Bound states of a network with three attractive vertices and three leads

The wires are AB, AC, AD, BC, BE, BL, CG, DG, EF, EH, FK, HI, HK, IJ, JL of length 1. Half-infinite leads start at E and I (two of them). A continuous ψ has the energy ∫ψ′² + Σαψ(vertex)², with α = −1 at G, H and L; α = 0 at A, C, E and I; α = 1 at B, D, F, J and K. Count the levels λ = −κ² below the continuum, and bound them.

Bounds on λ and κ are rounded outwards (lower ones down, upper ones up), and for the supersolution κ coth κℓ is rounded down and κ/sinh κℓ up. Percentages and factors come from the printed bounds, and are rounded up.

For given vertex values, named after the vertices, the least energy is approached with ψ linear on the wires and nearly constant on the leads:

3A² + 5B² + 3C² + 3D² + 3E² + 3F² + G² + 2H² + 2I² + 3J² + 3K² + L² − 2AB − 2AC − 2AD − 2BC − 2BE − 2BL − 2CG − 2DG − 2EF − 2EH − 2FK − 2HI − 2HK − 2IJ − 2JL
= 3(D − A/3 − G/3)² + 3(F − E/3 − K/3)² + (2/3)(G − A/2 − 3C/2)² + (5/2)(A − 2B/5 − 3C/5)² + (3/5)(C − 8B/3)² + (1/3)(B − 3E − 3L)² + 2(I − H/2 − J/2)² + (5/2)(J − H/5 − 2L/5)² + (8/3)(K − E/8 − 3H/8)² − (3/8)(E + 3H + 8L)² + (22/5)(H + 2L)² + 4L².

With one negative square, there is exactly one negative level.

Cutting every wire at its midpoint lowers all levels, and forcing ψ = 0 at a vertex's neighbours raises the lowest. Either way, each attractive vertex is left at the centre of a star, whose κ solves one equation.

vertex | cut star | pinned star
G, L | κ[2 tanh(κ/2)] = 1, κ ≤ 1.044 | unbound: Σ1/ℓ = 2 ≥ 1
H | κ[3 tanh(κ/2)] = 1, κ ≤ 0.84 | unbound: Σ1/ℓ = 3 ≥ 1

So λ₁ ≥ −1.09. No pinned star binds, though the network does.

For given vertex values, the least energy plus κ²∫ψ² is a quadratic form. Its matrix Q has the diagonal α + κ×(leads) + Σκ coth κℓ and the off-diagonals −κ/sinh κℓ. At κ = 0.29, (κ coth κℓ, κ/sinh κℓ) is (1.027, 0.987) for ℓ = 1. Rounded down and applied to (45, 35, 58, 47, 21, 11, 100, 25, 19, 25, 12, 57), Q gives

A: 3.081×45 − 0.987×(35 + 58 + 47) = 0.465
B: 5.108×35 − 0.987×(45 + 58 + 21 + 57) = 0.133
C: 3.081×58 − 0.987×(45 + 35 + 100) = 1.038
D: 3.054×47 − 0.987×(45 + 100) = 0.423
E: 3.371×21 − 0.987×(35 + 11 + 25) = 0.714
F: 3.054×11 − 0.987×(21 + 12) = 1.023
G: 1.054×100 − 0.987×(58 + 47) = 1.765
H: 2.081×25 − 0.987×(21 + 19 + 12) = 0.701
I: 2.634×19 − 0.987×(25 + 25) = 0.696
J: 3.054×25 − 0.987×(19 + 57) = 1.338
K: 3.054×12 − 0.987×(11 + 25) = 1.116
L: 1.054×57 − 0.987×(35 + 25) = 0.858

Such a positive vector with no negative row (a supersolution) makes Q positive semidefinite, so λ₁ ≥ −0.0841. In general Q has one negative pivot for each level below −κ². Take the pivots from A to L.

At κ = 0.258 they are 3.07, 4.77, 2.39, 2.63, 3.08, 2.73, 0.117, 1.68, 1.98, 2.55, 1.69, 0.0038, and at 0.257 the negative one is L's −0.00089, so −0.06657 ≤ λ₁ ≤ −0.06604.

Against that upper bound, κ² of the deepest cut star overstates the binding energy by at most a factor of 17, and the supersolution, with κ set just above the numerical ground state's, overstates it by at most 28%.

With R the inverse of the zero-energy form's matrix, changing one α by −1/Rᵥᵥ makes that form singular, and a level passes through zero.

vertex | α | Rᵥᵥ | the count becomes
A | 0 | −4/11 | 0 for α ≥ 11/4
B | 1 | −15/44 | 0 for α ≥ 59/15 ≈ 3.93
C | 0 | −25/33 | 0 for α ≥ 33/25 ≈ 1.32
D | 1 | −25/132 | 0 for α ≥ 157/25 ≈ 6.28
E | 0 | 25/66 | 2 for α < −66/25 ≈ −2.64
F | 1 | 21/44 | 2 for α < −23/21 ≈ −1.10
G | −1 | −67/44 | 0 for α ≥ −23/67 ≈ −0.343
H | −1 | 27/22 | 2 for α < −49/27 ≈ −1.81
I | 0 | 41/44 | 2 for α < −44/41 ≈ −1.07
J | 1 | 9/22 | 2 for α < −13/9 ≈ −1.44
K | 1 | 7/12 | 2 for α < −5/7 ≈ −0.714
L | −1 | 1/4 | 2 for α < −5